# Bounds from the two-particle reduced Hamiltonian: two N–H σ bonds and two lone pairs of formamidine with the three bonds at N1 in one plane

Formamidine (CH₄N₂, SMILES NC=N, with its heavy atoms numbered from the left), with the three bonds at N1 in one plane. Bond lengths in Å: N1–H4 1.01; N1–H5 1.00. We keep 8 electrons in 6 localized RHF/cc-pVDZ orbitals, and freeze the other 16. Filled in the mean field: 1 = σ(N1–H5), 2 = σ(N1–H4), 3 = sp(N3), 4 = p(N1). Empty: 5 = σ*(N1–H5), 6 = σ*(N1–H4). Only the repulsion integrals that round to at least 20 millihartree in size are kept, and the mean field of the others is included in h.

H = Σ h_pq E_pq + ½ Σ (pq|rs) (E_pq E_rs − δ_qr E_ps), where E_pq = a†_p↑ a_q↑ + a†_p↓ a_q↓. It is defined by these rounded integrals, in units of 10 millihartree, with h_pq = h_qp and (pq|rs) = (qp|rs) = (rs|pq). Any others are zero.
h11 = −394, h22 = −396, h33 = −238, h44 = −355, h55 = −279, h66 = −282, h12 = −21, h13 = −1, h15 = −55, h16 = −6, h23 = 1, h25 = −6, h26 = −52, h35 = −1, h56 = −3
(11|11) = 78, (11|22) = 48, (11|33) = 17, (11|44) = 54, (11|55) = 68, (11|66) = 45, (22|22) = 77, (22|33) = 19, (22|44) = 54, (22|55) = 45, (22|66) = 68, (33|33) = 73, (33|44) = 21, (33|55) = 17, (33|66) = 18, (44|44) = 61, (44|55) = 49, (44|66) = 49, (55|55) = 67, (55|66) = 43, (66|66) = 67
(12|12) = 2, (14|14) = 5, (15|15) = 17, (16|16) = 2, (24|24) = 5, (25|25) = 2, (26|26) = 17, (45|45) = 2, (46|46) = 2, (56|56) = 2
(11|12) = 2, (11|15) = 6, (11|25) = 3, (11|26) = 12, (11|35) = 2, (22|12) = 2, (22|15) = 12, (22|16) = 3, (22|26) = 6, (33|15) = 2, (33|35) = −3, (44|12) = 2, (44|15) = 13, (44|26) = 13, (44|56) = −2, (55|25) = 2, (55|26) = 12, (55|35) = 2, (66|15) = 12, (66|16) = 2, (66|26) = 2
(12|16) = 2, (12|25) = 2, (14|24) = 2, (14|45) = 3, (15|26) = 6, (16|56) = 2, (24|46) = 3, (25|56) = 2

Proved bounds are rounded outwards, and the gaps between them come from the printed numbers. Means, estimates and other approximate numbers below are rounded one at a time, so a list of them can miss its exact total in the last digit, and one that shows as zero may just be small. The bounds and gains that are used to compare choices come from unrounded coefficients, so a proof with rounded ones can differ from them. Choices that are combined are tuned again together, so their gains do not simply add.

The aim is to bound the lowest energy E of 8 electrons from below, with a proof that diagonalizes only a two-particle matrix.

## A trial state

H is small enough to diagonalize numerically, so we use the ground state and its energy to choose a short trial state, allowing up to nine configurations and 36 determinants in all. For an upper bound, mix these configurations, where |↑↑22↓↓⟩ means a†_1↑ a†_2↑ a†_3↑ a†_3↓ a†_4↑ a†_4↓ a†_5↓ a†_6↓ acting on the vacuum, and so on:
φ1 = |222200⟩
φ2 = |202202⟩
φ3 = |022220⟩
φ4 = |↑↑22↓↓⟩ − |↑↓22↓↑⟩ − |↓↑22↑↓⟩ + |↓↓22↑↑⟩
The determinant |222200⟩ has the energy −2·394 − 2·396 − 2·238 − 2·355 + 78 + 77 + 73 + 61 + 4·48 + 4·17 + 4·54 + 4·19 + 4·54 + 4·21 − 2·2 − 2·5 − 2·5 = −1649. By the Slater–Condon rules, the lower triangle of ⟨φi|H + 1649|φj⟩ is
φ1: 0
φ2: 17, 188
φ3: 17, 0, 193
φ4: −24, −24, −24, 868
Take ψ = 50 φ1 − 4 φ2 − 4 φ3 + φ4. Then ⟨ψ|H + 1649|ψ⟩ = −8652 and ⟨ψ|ψ⟩ = 2536, so E ≤ −1649 − 8652/2536 ≤ −1652.41.

## Putting every pair in the lowest pair state

Each of N particles belongs to N − 1 pairs, so H is the sum over all pairs of M/(N − 1), where M = h(1) + h(2) + (N − 1) v(1, 2) is Coleman's reduced Hamiltonian for two particles, and v is the repulsion. If M's lowest eigenvalue is m, then M − m is a sum of projectors on pair states, each of which contributes the square of an operator that removes a pair. There are N(N − 1)/2 pairs, so E ≥ N m/2.

Write s12 for the singlet pair state of orbitals 1 and 2, t12 for their triplets, and so on. The diagonal of M is 2 h_pp + (N − 1)(pp|pp) for s_pp, and h_pp + h_qq + (N − 1)((pp|qq) ± (pq|pq)) for s_pq and t_pq. All eigenvalues below include the off-diagonal elements too, and were bounded in exact arithmetic.

With N = 8 electrons, the diagonal is
s11 −242, s12 −440, s13 −513, s14 −336, s15 −78, s16 −347, s22 −253, s23 −501, s24 −338, s25 −346, s26 −83, s33 35, s34 −446, s35 −398, s36 −394, s44 −283, s45 −277, s46 −280, s55 −89, s56 −246, s66 −95
t12 −468, t13 −513, t14 −406, t15 −316, t16 −375, t23 −501, t24 −408, t25 −374, t26 −321, t34 −446, t35 −398, t36 −394, t45 −305, t46 −308, t56 −274
Its lowest singlet and triplet eigenvalues are at least −547.29 and −547.33, so E ≥ −4·547.33 = −2189.32.

The same can be done with the 4 holes. The completely filled state has the energy −1117. Holes repel each other as electrons do, and their one-particle matrix is minus the Fock matrix of that state, h′_pq = −h_pq − Σ_r (2 (pq|rr) − (pr|rq)):
h′11 = −122, h′22 = −123, h′33 = −19, h′44 = −146, h′55 = −209, h′66 = −208, h′12 = 15, h′13 = 1, h′15 = −22, h′16 = −2, h′23 = −1, h′25 = −2, h′26 = −23, h′35 = −2, h′56 = 7

With N = 4 holes, the diagonal is
s11 −10, s12 −95, s13 −90, s14 −91, s15 −76, s16 −189, s22 −15, s23 −85, s24 −92, s25 −191, s26 −76, s33 181, s34 −102, s35 −177, s36 −173, s44 −109, s45 −202, s46 −201, s55 −217, s56 −282, s66 −215
t12 −107, t13 −90, t14 −121, t15 −178, t16 −201, t23 −85, t24 −122, t25 −203, t26 −178, t34 −102, t35 −177, t36 −173, t45 −214, t46 −213, t56 −294
Its lowest singlet and triplet eigenvalues are at least −291.73 and −296.64, so E ≥ −1117 − 2·296.64 = −1710.28.

Holes do better, so go on with holes. The bound is still about 57.9 below the upper bound.

## Limits on how the pairs can be distributed

From now on let s12 and t12 also stand for the mean numbers of hole pairs in those states, and n1 for the mean number of holes in orbital 1. Counting pairs gives 3 n1 = 2 s11 + Σ_q (s1q + t1q), over q ≠ 1. The bound lets all 6 pairs sit in one state, which fermions can't do. None of these quantities can be negative:
- 3 − Σ s, summed over all singlet states, which is half the excess of the total spin squared over its least value.
- 1 − n_p + s_pp, 2 − n_p − n_q + 2 s_pq and 6 − 3 n_p − 3 n_q + 2 t_pq, from squaring the operators that add a pair of holes (the D condition).
- n_p − 2 s_pp, n_p + s_pq − t_pq and 3 n_p − 3 s_pq − t_pq, from squaring the operators that flip a spin in p, or move a particle from p to q without or with a spin matrix (the G condition).
Subtracting any positive multiples of them from H only lowers it, and changes only the diagonal of M and a constant. Subtracting x s_pq or x t_pq lowers that element by 3x, and subtracting x n_p lowers each element by x for each of its particles in p.

Optimizing all 103 quantities together shows that they could raise the bound to about −1673.33 (computed, not proved), and we look for a short proof that comes close to that. We add a few quantities at a time, and stop when the rest would close little of the gap to the upper bound.

## Round 1

The bound so far would be reached by about these numbers of pairs, after sharing out any under 0.1 among the rest:
t56 = 6
They imply n ≈ (0.00, 0.00, 0.00, 0.00, 2.00, 2.00), against (0.01, 0.01, 0.00, 0.00, 1.99, 1.99) in ψ. By itself a quantity can help only if it is negative for these numbers, and it can be used most heavily if it is nearly zero in ψ. Each table has a selection of the quantities not yet subtracted. Of those that are clearly negative, it has up to seven that are most negative compared with their effect on M, and any with Σ s. Of those that are clearly positive, it has the one that is smallest in ψ. The last column is what each quantity would add alone, with the best multiples (computed, not proved).

| quantity | for these numbers | in ψ | gain |
| --- | --- | --- | --- |
| 3 − Σ s | 3.00 | 0.00 | 0.0 |
| 1 − n5 + s55 | −1.00 | 0.01 | 25.2 |
| 1 − n6 + s66 | −1.00 | 0.01 | 26.9 |
| 2 − n5 − n6 + 2 s56 | −2.00 | 0.00 | 1.7 |
| n5 + s56 − t56 | −4.00 | 0.01 | 3.4 |
| n6 + s56 − t56 | −4.00 | 0.01 | 3.4 |

Optimizing these together, and leaving out those that add little, leads us to subtract
2.7(3 − Σ s) + 20.9(1 − n5 + s55) + 24.9(1 − n6 + s66)

This leaves the constant 53.9 to pay, and the diagonal of M becomes
s11 −1.9, s12 −86.9, s13 −81.9, s14 −82.9, s15 −47, s16 −156, s22 −6.9, s23 −76.9, s24 −83.9, s25 −162, s26 −43, s33 189.1, s34 −93.9, s35 −148, s36 −140, s44 −100.9, s45 −173, s46 −168, s55 −229.8, s56 −228.1, s66 −231.8
t12 −107, t13 −90, t14 −121, t15 −157.1, t16 −176.1, t23 −85, t24 −122, t25 −182.1, t26 −153.1, t34 −102, t35 −156.1, t36 −148.1, t45 −193.1, t46 −188.1, t56 −248.2
Its lowest singlet and triplet eigenvalues are at least −251.43 and −251.52, so E ≥ −1117 − 2·251.52 − 53.9 = −1673.94.

## Where the slack is

As we saw, all the quantities together give about −1673.33. They only change the diagonal of M. The full D, Q and G conditions, whose squares also mix different orbitals, would give about −1652.64 with the same limit on the spin (both computed, not proved).

The lower bound is at most 21.53 below the upper bound. Evaluating each nonnegative part in ψ shows where that slack lies.

| part | slack |
| --- | --- |
| 2.7(3 − Σ s) | 0.00 |
| 20.9(1 − n5 + s55) | 0.13 |
| 24.9(1 − n6 + s66) | 0.16 |
| the pairs above the lowest eigenvalue of M | 21.24 |

## Result

So −1673.94 ≤ E ≤ −1652.41 is proved for this Hamiltonian. The window is 21.53 wide (about 215 millihartree). Diagonalizing in floating point gives E ≈ −1652.57, which isn't part of the proof.

# The same method for two N–H σ bonds and two lone pairs of formamidine with the three bonds at N1 each 32° out of plane

Formamidine (CH₄N₂, SMILES NC=N, with its heavy atoms numbered from the left), with the three bonds at N1 each 32° out of plane. Bond lengths in Å: N1–H4 1.01; N1–H5 1.00. We keep 8 electrons in 6 localized RHF/cc-pVDZ orbitals, and freeze the other 16. Filled in the mean field: 1 = σ(N1–H5), 2 = σ(N1–H4), 3 = sp(N3), 4 = sp(N1). Empty: 5 = σ*(N1–H5), 6 = σ*(N1–H4). Only the repulsion integrals that round to at least 30 millihartree in size are kept, and the mean field of the others is included in h.

H = Σ h_pq E_pq + ½ Σ (pq|rs) (E_pq E_rs − δ_qr E_ps), where E_pq = a†_p↑ a_q↑ + a†_p↓ a_q↓. It is defined by these rounded integrals, in units of 10 millihartree, with h_pq = h_qp and (pq|rs) = (qp|rs) = (rs|pq). Any others are zero.
h11 = −390, h22 = −393, h33 = −242, h44 = −367, h55 = −286, h66 = −290, h12 = −21, h13 = −1, h14 = −17, h15 = −51, h23 = 2, h24 = −16, h26 = −51, h34 = −1, h45 = −9, h46 = −9, h56 = −1
(11|11) = 75, (11|22) = 50, (11|33) = 18, (11|44) = 52, (11|55) = 67, (11|66) = 47, (22|22) = 75, (22|33) = 20, (22|44) = 52, (22|55) = 47, (22|66) = 67, (33|33) = 74, (33|44) = 19, (33|55) = 18, (33|66) = 20, (44|44) = 72, (44|55) = 50, (44|66) = 50, (55|55) = 65, (55|66) = 44, (66|66) = 66
(12|12) = 3, (14|14) = 4, (15|15) = 17, (24|24) = 4, (26|26) = 17, (45|45) = 4, (46|46) = 4
(11|12) = 3, (11|14) = 3, (11|15) = 4, (11|26) = 11, (11|45) = 4, (22|12) = 3, (22|15) = 11, (22|24) = 3, (22|26) = 4, (22|46) = 4, (44|14) = 3, (44|15) = 14, (44|24) = 3, (44|26) = 14, (55|26) = 11, (55|45) = 3, (66|15) = 11, (66|46) = 3
(14|45) = 3, (15|26) = 6, (24|46) = 3

The aim is to bound the lowest energy E of 8 electrons from below, with a proof that diagonalizes only a two-particle matrix.

## A trial state

H is small enough to diagonalize numerically, so we use the ground state and its energy to choose a short trial state, allowing up to nine configurations and 36 determinants in all. For an upper bound, mix these configurations, where |↑22↓20⟩ means a†_1↑ a†_2↑ a†_2↓ a†_3↑ a†_3↓ a†_4↓ a†_5↑ a†_5↓ acting on the vacuum, and so on:
φ1 = |222200⟩
φ2 = |202202⟩
φ3 = |022220⟩
φ4 = |↑↑22↓↓⟩ − |↑↓22↓↑⟩ − |↓↑22↑↓⟩ + |↓↓22↑↑⟩
φ5 = |222020⟩
φ6 = |222002⟩
φ7 = |002222⟩
φ8 = |↑22↓20⟩ − |↓22↑20⟩
The determinant |222200⟩ has the energy −2·390 − 2·393 − 2·242 − 2·367 + 75 + 75 + 74 + 72 + 4·50 + 4·18 + 4·52 + 4·20 + 4·52 + 4·19 − 2·3 − 2·4 − 2·4 = −1666. By the Slater–Condon rules, the lower triangle of ⟨φi|H + 1666|φj⟩ is
φ1: 0
φ2: 17, 183
φ3: 17, 0, 184
φ4: −24, −24, −24, 838
φ5: 4, 0, 4, 0, 173
φ6: 4, 4, 0, 0, 0, 174
φ7: 0, 17, 17, −24, 0, 0, 361
φ8: 0, 0, −28, 0, −28, 0, 0, 322
Take ψ = 100 φ1 − 9 φ2 − 9 φ3 + 2 φ4 − 2 φ5 − 2 φ6 + φ7 − φ8. Then ⟨ψ|H + 1666|ψ⟩ = −38158 and ⟨ψ|ψ⟩ = 10189, so E ≤ −1666 − 38158/10189 ≤ −1669.74.

## Putting every pair in the lowest pair state

All eigenvalues below include the off-diagonal elements too, and were bounded in exact arithmetic.

With N = 8 electrons, the diagonal is
s11 −255, s12 −412, s13 −506, s14 −365, s15 −88, s16 −351, s22 −261, s23 −495, s24 −368, s25 −350, s26 −95, s33 34, s34 −476, s35 −402, s36 −392, s44 −230, s45 −275, s46 −279, s55 −117, s56 −268, s66 −118
t12 −454, t13 −506, t14 −421, t15 −326, t16 −351, t23 −495, t24 −424, t25 −350, t26 −333, t34 −476, t35 −402, t36 −392, t45 −331, t46 −335, t56 −268
Its lowest singlet and triplet eigenvalues are at least −549.91 and −549.95, so E ≥ −4·549.95 = −2199.8.

The same can be done with the 4 holes. The completely filled state has the energy −1131. Holes repel each other as electrons do, and their one-particle matrix is minus the Fock matrix of that state, h′_pq = −h_pq − Σ_r (2 (pq|rr) − (pr|rq)):
h′11 = −129, h′22 = −130, h′33 = −22, h′44 = −135, h′55 = −210, h′66 = −211, h′12 = 15, h′13 = 1, h′14 = 11, h′15 = −22, h′23 = −2, h′24 = 10, h′26 = −22, h′34 = 1, h′45 = −2, h′46 = −2, h′56 = 1

With N = 4 holes, the diagonal is
s11 −33, s12 −100, s13 −97, s14 −96, s15 −87, s16 −199, s22 −35, s23 −92, s24 −97, s25 −199, s26 −89, s33 178, s34 −100, s35 −178, s36 −173, s44 −54, s45 −183, s46 −184, s55 −225, s56 −289, s66 −224
t12 −118, t13 −97, t14 −120, t15 −189, t16 −199, t23 −92, t24 −121, t25 −199, t26 −191, t34 −100, t35 −178, t36 −173, t45 −207, t46 −208, t56 −289
Its lowest singlet and triplet eigenvalues are at least −292.89 and −292.85, so E ≥ −1131 − 2·292.89 = −1716.78.

Holes do better, so go on with holes. The bound is still about 47.0 below the upper bound.

## Limits on how the pairs can be distributed

From now on let s12 and t12 also stand for the mean numbers of hole pairs in those states, and n1 for the mean number of holes in orbital 1. Counting pairs gives 3 n1 = 2 s11 + Σ_q (s1q + t1q), over q ≠ 1. None of these quantities can be negative:
- 3 − Σ s, summed over all singlet states, which is half the excess of the total spin squared over its least value.
- 1 − n_p + s_pp, 2 − n_p − n_q + 2 s_pq and 6 − 3 n_p − 3 n_q + 2 t_pq, from squaring the operators that add a pair of holes (the D condition).
- n_p − 2 s_pp, n_p + s_pq − t_pq and 3 n_p − 3 s_pq − t_pq, from squaring the operators that flip a spin in p, or move a particle from p to q without or with a spin matrix (the G condition).
Subtracting x s_pq or x t_pq lowers that element by 3x, and subtracting x n_p lowers each element by x for each of its particles in p.

Optimizing all 103 quantities together shows that they could raise the bound to about −1687.49 (computed, not proved), and we look for a short proof that comes close to that.

## Round 1

The bound so far would be reached by about these numbers of pairs, after sharing out any under 0.1 among the rest:
s56 = 6
They imply n ≈ (0.00, 0.00, 0.00, 0.00, 2.00, 2.00), against (0.02, 0.02, 0.00, 0.00, 1.98, 1.98) in ψ. The last column is what each quantity would add alone, with the best multiples (computed, not proved).

| quantity | for these numbers | in ψ | gain |
| --- | --- | --- | --- |
| 3 − Σ s | −3.00 | 0.00 | 0.0 |
| 1 − n5 + s55 | −1.00 | 0.01 | 20.7 |
| 1 − n6 + s66 | −1.00 | 0.01 | 21.1 |
| 2 − n5 − n6 + 2 s56 | 10.00 | 0.00 | 0.0 |
| 6 − 3 n5 − 3 n6 + 2 t56 | −6.00 | 0.00 | 0.0 |
| 3 n5 − 3 s56 − t56 | −12.00 | 0.05 | 0.1 |
| 3 n6 − 3 s56 − t56 | −12.00 | 0.05 | 0.1 |

Optimizing these together, and leaving out those that add little, leads us to subtract
1.4(3 − Σ s) + 16.9(1 − n5 + s55) + 17.8(1 − n6 + s66)

This leaves the constant 38.9 to pay, and the diagonal of M becomes
s11 −28.8, s12 −95.8, s13 −92.8, s14 −91.8, s15 −65.9, s16 −177, s22 −30.8, s23 −87.8, s24 −92.8, s25 −177.9, s26 −67, s33 182.2, s34 −95.8, s35 −156.9, s36 −151, s44 −49.8, s45 −161.9, s46 −162, s55 −237.7, s56 −250.1, s66 −237.6
t12 −118, t13 −97, t14 −120, t15 −172.1, t16 −181.2, t23 −92, t24 −121, t25 −182.1, t26 −173.2, t34 −100, t35 −161.1, t36 −155.2, t45 −190.1, t46 −190.2, t56 −254.3
Its lowest singlet and triplet eigenvalues are at least −258.88 and −258.89, so E ≥ −1131 − 2·258.89 − 38.9 = −1687.68.

## Where the slack is

As we saw, all the quantities together give about −1687.49. They only change the diagonal of M. The full D, Q and G conditions, whose squares also mix different orbitals, would give about −1669.99 with the same limit on the spin (both computed, not proved).

The lower bound is at most 17.94 below the upper bound.

| part | slack |
| --- | --- |
| 1.4(3 − Σ s) | 0.00 |
| 16.9(1 − n5 + s55) | 0.15 |
| 17.8(1 − n6 + s66) | 0.15 |
| the pairs above the lowest eigenvalue of M | 17.64 |

## Result

So −1687.68 ≤ E ≤ −1669.74 is proved for this Hamiltonian. The window is 17.94 wide (about 179 millihartree). Diagonalizing in floating point gives E ≈ −1669.93, which isn't part of the proof.

# The same method for two N–H σ bonds and two lone pairs of formamidine with the three bonds at N1 each 40° out of plane

Formamidine (CH₄N₂, SMILES NC=N, with its heavy atoms numbered from the left), with the three bonds at N1 each 40° out of plane. Bond lengths in Å: N1–H4 1.01; N1–H5 1.00. We keep 8 electrons in 6 localized RHF/cc-pVDZ orbitals, and freeze the other 16. Filled in the mean field: 1 = σ(N1–H5), 2 = σ(N1–H4), 3 = sp(N3), 4 = sp(N1). Empty: 5 = σ*(N1–H5), 6 = σ*(N1–H4). Only the repulsion integrals that round to at least 20 millihartree in size are kept, and the mean field of the others is included in h.

H = Σ h_pq E_pq + ½ Σ (pq|rs) (E_pq E_rs − δ_qr E_ps), where E_pq = a†_p↑ a_q↑ + a†_p↓ a_q↓. It is defined by these rounded integrals, in units of 10 millihartree, with h_pq = h_qp and (pq|rs) = (qp|rs) = (rs|pq). Any others are zero.
h11 = −390, h22 = −393, h33 = −245, h44 = −371, h55 = −287, h66 = −290, h12 = −22, h13 = −2, h14 = −17, h15 = −46, h16 = −6, h23 = 2, h24 = −16, h25 = −6, h26 = −46, h34 = −1, h45 = −8, h46 = −8, h56 = 3
(11|11) = 74, (11|22) = 51, (11|33) = 19, (11|44) = 51, (11|55) = 66, (11|66) = 48, (22|22) = 74, (22|33) = 21, (22|44) = 51, (22|55) = 48, (22|66) = 66, (33|33) = 74, (33|44) = 19, (33|55) = 19, (33|66) = 21, (44|44) = 73, (44|55) = 50, (44|66) = 49, (55|55) = 65, (55|66) = 45, (66|66) = 65
(12|12) = 3, (14|14) = 4, (15|15) = 17, (16|16) = 2, (24|24) = 4, (25|25) = 2, (26|26) = 17, (45|45) = 4, (46|46) = 4, (56|56) = 2
(11|12) = 3, (11|14) = 4, (11|15) = 3, (11|16) = 3, (11|25) = 2, (11|26) = 10, (11|45) = 5, (22|12) = 3, (22|15) = 10, (22|16) = 2, (22|24) = 3, (22|25) = 3, (22|26) = 3, (22|46) = 5, (44|14) = 3, (44|15) = 14, (44|24) = 2, (44|26) = 14, (44|56) = −2, (55|12) = 2, (55|14) = 2, (55|16) = 2, (55|26) = 10, (55|45) = 4, (66|12) = 2, (66|15) = 10, (66|24) = 2, (66|25) = 2, (66|46) = 4
(12|16) = 2, (12|25) = 2, (12|56) = 2, (14|15) = 2, (14|45) = 3, (15|26) = 6, (24|26) = 2, (24|46) = 3

The aim is to bound the lowest energy E of 8 electrons from below, with a proof that diagonalizes only a two-particle matrix.

## A trial state

H is small enough to diagonalize numerically, so we use the ground state and its energy to choose a short trial state, allowing up to nine configurations and 36 determinants in all. For an upper bound, mix these configurations, where |↑↑22↓↓⟩ means a†_1↑ a†_2↑ a†_3↑ a†_3↓ a†_4↑ a†_4↓ a†_5↓ a†_6↓ acting on the vacuum, and so on:
φ1 = |222200⟩
φ2 = |202202⟩
φ3 = |022220⟩
φ4 = |↑↑22↓↓⟩ − |↑↓22↓↑⟩ − |↓↑22↑↓⟩ + |↓↓22↑↑⟩
φ5 = |222020⟩
φ6 = |222002⟩
The determinant |222200⟩ has the energy −2·390 − 2·393 − 2·245 − 2·371 + 74 + 74 + 74 + 73 + 4·51 + 4·19 + 4·51 + 4·21 + 4·51 + 4·19 − 2·3 − 2·4 − 2·4 = −1677. By the Slater–Condon rules, the lower triangle of ⟨φi|H + 1677|φj⟩ is
φ1: 0
φ2: 17, 179
φ3: 17, 0, 183
φ4: −24, −20, −20, 830
φ5: 4, 0, 4, 0, 186
φ6: 4, 4, 0, 0, 2, 188
Take ψ = 50 φ1 − 4 φ2 − 4 φ3 + φ4 − φ5 − φ6. Then ⟨ψ|H + 1677|ψ⟩ = −9416 and ⟨ψ|ψ⟩ = 2538, so E ≤ −1677 − 9416/2538 ≤ −1680.71.

## Putting every pair in the lowest pair state

All eigenvalues below include the off-diagonal elements too, and were bounded in exact arithmetic.

With N = 8 electrons, the diagonal is
s11 −262, s12 −405, s13 −502, s14 −376, s15 −96, s16 −330, s22 −268, s23 −491, s24 −379, s25 −330, s26 −102, s33 28, s34 −483, s35 −399, s36 −388, s44 −231, s45 −280, s46 −290, s55 −119, s56 −248, s66 −125
t12 −447, t13 −502, t14 −432, t15 −334, t16 −358, t23 −491, t24 −435, t25 −358, t26 −340, t34 −483, t35 −399, t36 −388, t45 −336, t46 −346, t56 −276
Its lowest singlet and triplet eigenvalues are at least −547.85 and −547.91, so E ≥ −4·547.91 = −2191.64.

The same can be done with the 4 holes. The completely filled state has the energy −1149. Holes repel each other as electrons do, and their one-particle matrix is minus the Fock matrix of that state, h′_pq = −h_pq − Σ_r (2 (pq|rr) − (pr|rq)):
h′11 = −128, h′22 = −129, h′33 = −27, h′44 = −126, h′55 = −209, h′66 = −208, h′12 = 8, h′13 = 2, h′14 = 6, h′15 = −20, h′16 = −5, h′23 = −2, h′24 = 7, h′25 = −5, h′26 = −20, h′34 = 1, h′45 = −4, h′46 = −4, h′56 = 1

With N = 4 holes, the diagonal is
s11 −34, s12 −95, s13 −98, s14 −89, s15 −88, s16 −186, s22 −36, s23 −93, s24 −90, s25 −188, s26 −88, s33 168, s34 −96, s35 −179, s36 −172, s44 −33, s45 −173, s46 −175, s55 −223, s56 −276, s66 −221
t12 −113, t13 −98, t14 −113, t15 −190, t16 −198, t23 −93, t24 −114, t25 −200, t26 −190, t34 −96, t35 −179, t36 −172, t45 −197, t46 −199, t56 −288
Its lowest singlet and triplet eigenvalues are at least −279.87 and −292.01, so E ≥ −1149 − 2·292.01 = −1733.02.

Holes do better, so go on with holes. The bound is still about 52.3 below the upper bound.

## Limits on how the pairs can be distributed

From now on let s12 and t12 also stand for the mean numbers of hole pairs in those states, and n1 for the mean number of holes in orbital 1. Counting pairs gives 3 n1 = 2 s11 + Σ_q (s1q + t1q), over q ≠ 1. None of these quantities can be negative:
- 3 − Σ s, summed over all singlet states, which is half the excess of the total spin squared over its least value.
- 1 − n_p + s_pp, 2 − n_p − n_q + 2 s_pq and 6 − 3 n_p − 3 n_q + 2 t_pq, from squaring the operators that add a pair of holes (the D condition).
- n_p − 2 s_pp, n_p + s_pq − t_pq and 3 n_p − 3 s_pq − t_pq, from squaring the operators that flip a spin in p, or move a particle from p to q without or with a spin matrix (the G condition).
Subtracting x s_pq or x t_pq lowers that element by 3x, and subtracting x n_p lowers each element by x for each of its particles in p.

Optimizing all 103 quantities together shows that they could raise the bound to about −1697.93 (computed, not proved), and we look for a short proof that comes close to that.

## Round 1

The bound so far would be reached by about these numbers of pairs, after sharing out any under 0.1 among the rest:
t56 = 6
They imply n ≈ (0.00, 0.00, 0.00, 0.00, 2.00, 2.00), against (0.01, 0.01, 0.00, 0.00, 1.99, 1.99) in ψ. The last column is what each quantity would add alone, with the best multiples (computed, not proved).

| quantity | for these numbers | in ψ | gain |
| --- | --- | --- | --- |
| 3 − Σ s | 3.00 | 0.00 | 0.0 |
| 1 − n5 + s55 | −1.00 | 0.01 | 24.8 |
| 1 − n6 + s66 | −1.00 | 0.01 | 25.6 |
| 2 − n5 − n6 + 2 s56 | −2.00 | 0.00 | 4.0 |
| n5 + s56 − t56 | −4.00 | 0.01 | 8.0 |
| n6 + s56 − t56 | −4.00 | 0.01 | 8.0 |

Optimizing these together, and leaving out those that add little, leads us to subtract
16(1 − n5 + s55) + 14.7(1 − n6 + s66) + 1.5(n6 + s56 − t56)

This leaves the constant 30.7 to pay, and the diagonal of M becomes
s11 −34, s12 −95, s13 −98, s14 −89, s15 −72, s16 −172.8, s22 −36, s23 −93, s24 −90, s25 −172, s26 −74.8, s33 168, s34 −96, s35 −163, s36 −158.8, s44 −33, s45 −157, s46 −161.8, s55 −239, s56 −251.3, s66 −238.7
t12 −113, t13 −98, t14 −113, t15 −174, t16 −184.8, t23 −93, t24 −114, t25 −184, t26 −176.8, t34 −96, t35 −163, t36 −158.8, t45 −181, t46 −185.8, t56 −254.3
Its lowest singlet and triplet eigenvalues are at least −259.2 and −259.18, so E ≥ −1149 − 2·259.2 − 30.7 = −1698.1.

## Where the slack is

As we saw, all the quantities together give about −1697.93. They only change the diagonal of M. The full D, Q and G conditions, whose squares also mix different orbitals, would give about −1681.05 with the same limit on the spin (both computed, not proved).

The lower bound is at most 17.39 below the upper bound.

| part | slack |
| --- | --- |
| 16(1 − n5 + s55) | 0.11 |
| 14.7(1 − n6 + s66) | 0.10 |
| 1.5(n6 + s56 − t56) | 0.02 |
| the pairs above the lowest eigenvalue of M | 17.16 |

## Result

So −1698.10 ≤ E ≤ −1680.71 is proved for this Hamiltonian. The window is 17.39 wide (about 174 millihartree). Diagonalizing in floating point gives E ≈ −1680.94, which isn't part of the proof.